A moment hierarchy for spins 2 on a truncated dodecahedron

All 60 sites have spin s = 2. H = Σ J Sᵢ·Sⱼ over 90 bonds:
J = 1 on the path 1–2–…–60, 1–3, 1–60, 2–50, 4–6, 5–26, 7–9, 8–47, 10–12, 11–23, 13–15, 14–44, 16–18, 17–38, 19–21, 20–32, 22–24, 25–27, 28–30, 29–59, 31–33, 34–36, 35–56, 37–39, 40–42, 41–53, 43–45, 46–48, 49–51, 52–54, 55–57, 58–60
It has 8.7×10⁴¹ states and 120 site symmetries. Enclose its ground-state energy E₀.

Bounds are rounded outwards (lower ones down, upper ones up). Gaps and percentages come from the printed bounds.

Luttinger–Tisza. The matrix J has det(x − J) = x¹⁰(x + 2)¹¹(x − 3)(x² − x − 4)⁵(x² − x − 3)⁴(x² − x − 1)⁴(x⁴ − 2x³ − 5x² + 6x + 4)³. Its lowest eigenvalue is −2 (11-fold), so J + μ ⪰ 0 for μ = 2. Then H + ½Σ μSᵢ² is a sum of squares, and E₀ ≥ −½Σ μ s(s+1) = −½(60×2×6) ≥ −360.00. With s² instead, unentangled states have ⟨H⟩ ≥ −240.00.

Or split H into solvable pieces and their symmetry images, and add up the minima. S(A) sums the spins on the sites A:
  0.5 S(1,2,3)² ≥ 0 [20 images]
  S₁·S₆₀ ≥ −2×(2 + 1) = −6 [30 images]
Subtract the squares' s(s+1) terms, 30×6 = 180. So E₀ ≥ −30×6 − 180 = −360.

Matrix-product states of spin 1 keeping 10, 30, 100 and 300 multiplets (530 s) certify E₀ ≤ −253.14, −268.34, −276.14 and −280.37. From below, minimize ⟨H⟩ over moments that obey ⟨O†O⟩ ≥ 0 for O in a growing span of operators, and two commutator conditions that any ground state meets. Quadratics are Sᵢ·Sⱼ, Sᵢ×Sⱼ and the symmetric traceless tensors SᵢᵃSⱼᵇ (also with i = j). Gaps are relative to the best trial energy, −280.37:
  the identity and the 60 spins, which is Luttinger–Tisza with the best μ (23 moments, <0.1 s): E₀ ≥ −360.00, gap 28%
  + quadratics on the 90 bonds (229 moments, 0.4 s): E₀ ≥ −300.20, gap 7.1%
  + quadratics on 210 pairs within distance 2 (742 moments, 3 s): E₀ ≥ −297.73, gap 6.2%
  + quadratics on 390 pairs within distance 3 (2092 moments, 17 s): E₀ ≥ −297.31, gap 6.0%
  + ⟨[H, Sᵢ·Sⱼ×Sₖ]⟩ = 0 on connected sites (2092 moments, 25 s): E₀ ≥ −297.30, gap 6.0%
  + ⟨[O†, [H, O]]⟩ ≥ 0 on bonds (2092 moments, 23 s): E₀ ≥ −297.24, gap 6.0%
  + Sᵢ(Sⱼ·Sₖ) and Sᵢ·Sⱼ×Sₖ on connected sites (4306 moments, 93 s): E₀ ≥ −292.44, gap 4.3%
So −4.874 ≤ E₀/60 ≤ −4.672. Entanglement gains at least −240 + 280.37 = 40.37, and the enclosure's width, 12.07, is 30% of that.

The quadratics gain 62.69 in reaching −297.31. That bound falls to −300.39 (5% of the gain lost) without Sᵢ·Sⱼ, falls to −346.97 (79% of the gain lost) without Sᵢ×Sⱼ and barely changes without the tensors.

Uncertified mean ⟨Sᵢ·Sⱼ⟩ in the last relaxation (trial state in brackets), for 870 of the 1770 pairs:
  distance 1: −2.40 (−2.38) on 60 pairs like 1–2, −4.94 (−4.59) on 30 pairs like 1–60
  distance 2: 1.85 (1.71) on 120 pairs like 1–4
  distance 3: −1.22 (−0.19) on 60 pairs like 1–5, −0.45 (−1.29) on 60 pairs like 1–6, −1.77 (−1.52) on 60 pairs like 1–29
  distance 4: 0.42 (1.17) on 120 pairs like 1–7
  distance 5: 0.01 (−0.02) on 120 pairs like 1–8
  distance 6: 0.36 (0.98) on 120 pairs like 1–10
  distance 7: −0.24 (−0.49) on 120 pairs like 1–11
The pieces' gap of 28% arises as the trial state's unrounded correlations give 0.5 S(1,2,3)² ≈ 1.9 against 0 and S₁·S₆₀ ≈ −4.6 against −6.

With ⟨H⟩ at most the trial energy, quadratics and commutators certify that in any ground state ⟨Sᵢ·Sⱼ⟩, averaged over the 60 pairs like 1–2, is in [−2.67, −1.95], out of [−6, 4]. Likewise S(S+1) ≤ 417.4, so the total spin is at most 19.